BH₃⁷⁺ as an irregular planar cluster: a lower bound from the local energy, built term by term

An electron moves around these fixed nuclei, with positions (x, y, z) in bohr:
  1: charge 5 at (0, 0, 0)
  2: charge 1 at (−0.25, −0.16, 0)
  3: charge 1 at (0.05, −0.22, 0)
  4: charge 1 at (0.24, −0.14, 0)
E is the ground-state energy. In atomic units, without the constant repulsion between the nuclei, H = −∇²/2 + V, where V is the sum over the nuclei of −(charge)/(distance from the nucleus). Write Δ for ∇².
A variational calculation with many Gaussians gives E ≈ −22.640 (computed). The task is to prove a lower bound without a basis set.

Terms that are alike share a coefficient, and are written as sums:
  Σ is over all the nuclei
  Σ_A is over nucleus 1
  Σ_B is over nucleus 2
  Σ_C is over nucleus 3
  Σ_D is over nucleus 4
  Σ_K is over the pair (3, 4), 0.21 apart
  Σ_L is over the pair (1, 3), 0.23 apart
  Σ_N is over the pair (1, 4), 0.28 apart
  Σ_T is over the triple (1, 3, 4)
  Σ_U is over the triple (1, 2, 3)
Inside a sum, a, b and d are the electron's distances from the first, second and third nucleus. So |∇a| = 1 and Δa = 2/a, and c = ∇a·∇b is the cosine of the angle between the directions to the two nuclei. Also r² = x² + y² + z².

The local energy of φ = exp(−S) is
  W = Hφ/φ = V + ΔS/2 − |∇S|²/2.
For any state ψ, integration by parts gives ⟨ψ|H − W|ψ⟩ = ∫|∇ψ − ψ∇φ/φ|²/2 ≥ 0, so E ≥ inf W (Barta's inequality). Here S must be finite inside the region. It may have cusps, but no kink across a surface, which would add a delta function to W. W is concave in the coefficients of S, so optimizing them is a convex problem with one constraint for each configuration, and only a few constraints are active. Adding a multiple of f to S changes W at the rate Δf/2 − ∇S·∇f. It can raise the best bound by at most its coefficient times the sum of these rates, weighted by the active constraints' Lagrange multipliers. Limits are for ε → 0⁺. Where W diverges, the constraint is that its leading coefficient is not negative, and the rates are those of that coefficient. The rates use the printed coefficients. Multipliers and optimized values are only computed. The multipliers add up to 1, apart from those where W diverges, and negligible ones are left out. “Proved” means that W ≥ the bound was verified for all configurations by interval arithmetic on boxes, with 1/r as a coordinate far away, and with each pole bounded through its coefficient. Proved bounds are rounded down, and the gaps and their percentages come from the bounds and E as printed.

Start with S = α Σ_A(a) + β Σ_B(a) + γ Σ_C(a) + δ Σ_D(a), a product of orbitals on all the nuclei. W's poles at the nuclei must not be negative, so α ≥ 5, β ≥ 1, γ ≥ 1 and δ ≥ 1. But far away all the ∇a are parallel, so |∇S|² tends to at least 64, and the best bound is only −32. S needs each cusp only near its own nucleus.

Each new term comes from a scan of simple ones, with additive constants sized from the variational calculation. Every candidate in turn is added, with all the coefficients roughly optimized, and one is picked by how close its bound comes to the computed E, with a penalty for a long formula. The other candidates shown are sampled afterwards, favouring those that gain, but leaving out any that beat it or nearly tie. Pairs of the candidates shown are tried too, though some may be skipped. A pair is kept only if it looks clearly better than those tried that include the term picked and have no tiny coefficient. The search also tries dropping a term that it added earlier, or changing any additive constant in it. These tries are reported only when they are adopted.

Round 1. About 430 candidates are tried for a term ηf, including these:
  f = Σ_L(ln(a + b)), Δf = Σ_L(2/(a(a + b)) + 2/(b(a + b)) − 2(1 + c)/(a + b)²).
  f = Σ_D(ln(0.05 + a)), Δf = Σ_D(2/(a(0.05 + a)) − 1/(0.05 + a)²).
  f = ln(10 Σ_A(exp(−4a)) + Σ_B(exp(−4a)) + Σ_C(exp(−4a)) + Σ_D(exp(−4a))).
  f = ln(5 Σ_A(exp(−10a)) + Σ_B(exp(−10a)) + Σ_C(exp(−10a)) + Σ_D(exp(−10a))).
With all the coefficients optimized again:
  f | best η | bound
  Σ_L(ln(a + b)) | 0.12 | −28.6
  Σ_D(ln(0.05 + a)) | 0.015 | −30.8
  ln(10 Σ_A(exp(−4a)) + Σ_B(exp(−4a)) + Σ_C(exp(−4a)) + Σ_D(exp(−4a))) | −1.1 | −23.3
  ln(5 Σ_A(exp(−10a)) + Σ_B(exp(−10a)) + Σ_C(exp(−10a)) + Σ_D(exp(−10a))) | −0.16 | −23.7
Keep ln(10 Σ_A(exp(−4a)) + Σ_B(exp(−4a)) + Σ_C(exp(−4a)) + Σ_D(exp(−4a))), so that S = α Σ_A(a) + β Σ_B(a) + γ Σ_C(a) + δ Σ_D(a) + η ln(10 Σ_A(exp(−4a)) + Σ_B(exp(−4a)) + Σ_C(exp(−4a)) + Σ_D(exp(−4a))).
With η = −1.1, δ = 0.2, γ = 0.36, β = 0.17 and α = 1.14, E ≥ −23.27 is proved, which leaves a gap of 0.63 to the computed E.
At the optimum, the active constraints are:
  (1) (0.1, −0.19, 0.15), 0.16 from nucleus 3: multiplier 0.54
  (2) (−0.05, 0.11, 0), 0.12 from nucleus 1: multiplier 0.36
  (3) (−0.19, 0.02, 0), 0.19 from nuclei 1 and 2: multiplier 0.1

Round 2. About 390 candidates are tried for a term ζf, including these:
  f = Σ_A(ln(0.2 + a²)), Δf = Σ_A(6/(0.2 + a²) − 4a²/(0.2 + a²)²).
  f = Σ_L(ab/(0.5 + a + b)), Δf = Σ_L(2a/(b(0.5 + a + b)) + 2b/(a(0.5 + a + b)) + 2c/(0.5 + a + b) − 2a(2 + c)/(0.5 + a + b)² − 2b(2 + c)/(0.5 + a + b)² + 4ab(1 + c)/(0.5 + a + b)³).
  f = ln(Σ_A(exp(−5a)) + Σ_B(exp(−5a)) + 0.03 Σ_C(exp(−5a)) + Σ_D(exp(−5a))).
  f = Σ_N(1/(a² + b²)), Δf = Σ_N(−12/(a² + b²)² + 8a²/(a² + b²)³ + 8b²/(a² + b²)³ + 16abc/(a² + b²)³).
  f = Σ_L(a/(0.5 + b)), Δf = Σ_L(2/(a(0.5 + b)) − 2a/(b(0.5 + b)²) − 2c/(0.5 + b)² + 2a/(0.5 + b)³).
  f = (x³ − 3xy²)/(0.02 + r²)³, Δf = −54x³/(0.02 + r²)⁴ + 162xy²/(0.02 + r²)⁴ + 48r²x³/(0.02 + r²)⁵ − 144r²xy²/(0.02 + r²)⁵.
  f = Σ_U(abd/(a + b + d)²).
With all the coefficients optimized again:
  f | rates at (1), (2), (3) | weighted sum | best ζ | bound
  Σ_A(ln(0.2 + a²)) | −1.1, 6.5, 2.5 | 2.0 | 0.071 | −23.16
  Σ_L(ab/(0.5 + a + b)) | 0.39, 0.66, −0.23 | 0.43 | 0.79 | −22.98
  ln(Σ_A(exp(−5a)) + Σ_B(exp(−5a)) + 0.03 Σ_C(exp(−5a)) + Σ_D(exp(−5a))) | 4.0, −1.5, −2.4 | 1.4 | 0.12 | −23.17
  Σ_N(1/(a² + b²)) | 240, 220, 130 | 220 | 0.00018 | −23.22
  Σ_L(a/(0.5 + b)) | −4.1, 2.0, −0.55 | −1.5 | −0.29 | −22.89
  (x³ − 3xy²)/(0.02 + r²)³ | 760, −21000, 6400 | −6500 | −0.0000015 | −23.25
  Σ_U(abd/(a + b + d)²) | −0.038, 0.0086, −0.097 | −0.027 | −0.43 | −23.25
Keep Σ_L(a/(0.5 + b)), so that S = α Σ_A(a) + β Σ_B(a) + γ Σ_C(a) + δ Σ_D(a) + η ln(10 Σ_A(exp(−4a)) + Σ_B(exp(−4a)) + Σ_C(exp(−4a)) + Σ_D(exp(−4a))) + ζ Σ_L(a/(0.5 + b)).
With ζ = −0.29, η = −1, δ = 0.27, γ = 0.247, β = 0.227 and α = 1.81, E ≥ −22.9 is proved, which leaves a gap of 0.26.
At the optimum, the active constraints are:
  (1) (0.32, 0, 0), 0.16 from nucleus 4: multiplier 0.28
  (2) (−0.28, 0.03, 0), 0.19 from nucleus 2: multiplier 0.26
  (3) (−0.02, 0.1, 0), 0.10 from nucleus 1: multiplier 0.21
  (4) (0.01, −0.13, 0.12), 0.16 from nucleus 3: multiplier 0.14
  (5) (0.01, −0.13, 0), 0.098 from nucleus 3: multiplier 0.11

Round 3. About 380 candidates are tried for a term κf, including these:
  f = Σ_K((a − b)⁴), Δf = Σ_K(8(a − b)³/a − 8(a − b)³/b + 24(1 − c)(a − b)²).
  f = ln(Σ(1/(0.3 + a²))), for which, with m for the sum, ∇m = Σ((−2a/(0.3 + a²)²)∇a), Δm = Σ(8a²/(0.3 + a²)³ − 6/(0.3 + a²)²) and Δf = Δm/m − |∇m|²/m².
  f = Σ_L((a − b)³), Δf = Σ_L(−6a²/b + 30a + 6b²/a − 30b − 12ac + 12bc).
  f = x²/(0.2 + r²), Δf = 2/(0.2 + r²) − 14x²/(0.2 + r²)² + 8r²x²/(0.2 + r²)³.
With all the coefficients optimized again:
  f | rates at (1), (2), (3), (4), (5) | weighted sum | best κ | bound
  Σ_K((a − b)⁴) | −0.093, 0.0025, 0.0016, 0.038, 0.032 | −0.016 | no gain (meaning under about 1% of what is left to gain)
  ln(Σ(1/(0.3 + a²))) | 1.4, 1.4, 0.14, −4.5, −7.8 | −0.70 | −0.14 | −22.832
  Σ_L((a − b)³) | −0.039, −0.069, 1.0, 0.11, 0.34 | 0.23 | 0.24 | −22.838
  x²/(0.2 + r²) | −11, −10, 4.5, 4.3, 4.6 | −3.6 | −0.010 | −22.871
Keep ln(Σ(1/(0.3 + a²))), so that S = α Σ_A(a) + β Σ_B(a) + γ Σ_C(a) + δ Σ_D(a) + η ln(10 Σ_A(exp(−4a)) + Σ_B(exp(−4a)) + Σ_C(exp(−4a)) + Σ_D(exp(−4a))) + ζ Σ_L(a/(0.5 + b)) + κ ln(Σ(1/(0.3 + a²))).
With κ = −0.13, ζ = −0.23, η = −1.04, δ = 0.2, γ = 0.223, β = 0.16 and α = 1.57, E ≥ −22.84 is proved, which leaves a gap of 0.20.
At the optimum, the active constraints are:
  (1) (−0.03, −0.25, 0.32), 0.33 from nucleus 3: multiplier 0.33
  (2) (0.204, −0.081, 0.115), 0.13 from nucleus 4: multiplier 0.2
  (3) (−0.014, 0.075, 0), 0.076 from nucleus 1: multiplier 0.18
  (4) (−0.24, 0.01, 0), 0.17 from nucleus 2: multiplier 0.18
  (5) (0.018, −0.135, 0), 0.091 from nucleus 3: multiplier 0.11

Round 4. About 370 candidates are tried for a term νf, including these:
  f = Σ_D(√(0.05 + a²)), Δf = Σ_D(3/√(0.05 + a²) − a²/((0.05 + a²)√(0.05 + a²))).
  f = Σ_L(1/(a² + b²)), Δf = Σ_L(−12/(a² + b²)² + 8a²/(a² + b²)³ + 8b²/(a² + b²)³ + 16abc/(a² + b²)³).
  f = Σ_L((a − b)³).
  f = Σ_T(abd/(a + b + d)²).
  f = Σ_D(√(0.2 + a²)), Δf = Σ_D(3/√(0.2 + a²) − a²/((0.2 + a²)√(0.2 + a²))).
  f = x²y²/(0.2 + r²)², Δf = 2x²/(0.2 + r²)² + 2y²/(0.2 + r²)² − 44x²y²/(0.2 + r²)³ + 24r²x²y²/(0.2 + r²)⁴.
  f = Σ_D(1/(0.05 + a²)), Δf = Σ_D(8a²/(0.05 + a²)³ − 6/(0.05 + a²)²).
With all the coefficients optimized again:
  f | rates at (1), (2), (3), (4), (5) | weighted sum | best ν | bound
  Σ_D(√(0.05 + a²)) | −2.1, 4.6, −0.95, −3.2, 4.2 | −0.058 | no gain
  Σ_L(1/(a² + b²)) | 130, 340, 470, 190, −7300 | −570 | −0.000018 | −22.829
  Σ_L((a − b)³) | 0.056, 0.027, 1.5, −0.097, 0.47 | 0.33 | 0.32 | −22.748
  Σ_T(abd/(a + b + d)²) | −0.37, 0.14, 0.79, −0.29, 0.32 | 0.031 | no gain
  Σ_D(√(0.2 + a²)) | −1.42, 2.77, −0.386, −2.38, 2.96 | −0.087 | no gain
  x²y²/(0.2 + r²)² | 0.44, 0.26, 0.13, 0.84, 0.37 | 0.41 | 0.034 | −22.824
  Σ_D(1/(0.05 + a²)) | 79, −350, 110, 65, −120 | −26 | −0.00023 | −22.829
Keep Σ_L((a − b)³), so that S = α Σ_A(a) + β Σ_B(a) + γ Σ_C(a) + δ Σ_D(a) + η ln(10 Σ_A(exp(−4a)) + Σ_B(exp(−4a)) + Σ_C(exp(−4a)) + Σ_D(exp(−4a))) + ζ Σ_L(a/(0.5 + b)) + κ ln(Σ(1/(0.3 + a²))) + ν Σ_L((a − b)³).
With ν = 0.32, κ = −0.2, ζ = −0.17, η = −1.02, δ = 0.1913, γ = 0.21, β = 0.1525 and α = 1.505, E ≥ −22.753 is proved, which leaves a gap of 0.11.

So far, S = 1.505 Σ_A(a) + 0.1525 Σ_B(a) + 0.21 Σ_C(a) + 0.1913 Σ_D(a) − 1.02 ln(10 Σ_A(exp(−4a)) + Σ_B(exp(−4a)) + Σ_C(exp(−4a)) + Σ_D(exp(−4a))) − 0.17 Σ_L(a/(0.5 + b)) − 0.2 ln(Σ(1/(0.3 + a²))) + 0.32 Σ_L((a − b)³)
gives E ≥ −22.753. The gap is 0.50% of the binding energy, −E.

The search went further. Those steps are left out, as each gained little or was not proved, but they did lead to a better bound. The best one proved is E ≥ −22.726, which leaves a gap of 0.086, and comes from
  S = 1.528 Σ_A(a) + 0.184 Σ_B(a) + 0.285 Σ_C(a) + 0.221 Σ_D(a) − 1.014 ln(10 Σ_A(exp(−4a)) + Σ_B(exp(−4a)) + Σ_C(exp(−4a)) + Σ_D(exp(−4a))) − 0.15 Σ_L(a/(0.5 + b)) − 0.16 ln(Σ(1/(0.3 + a²))) + 0.33 Σ_L((a − b)³) − 0.02 ln(Σ(a)) + 0.004 Σ_C(1/(0.2 + a²)).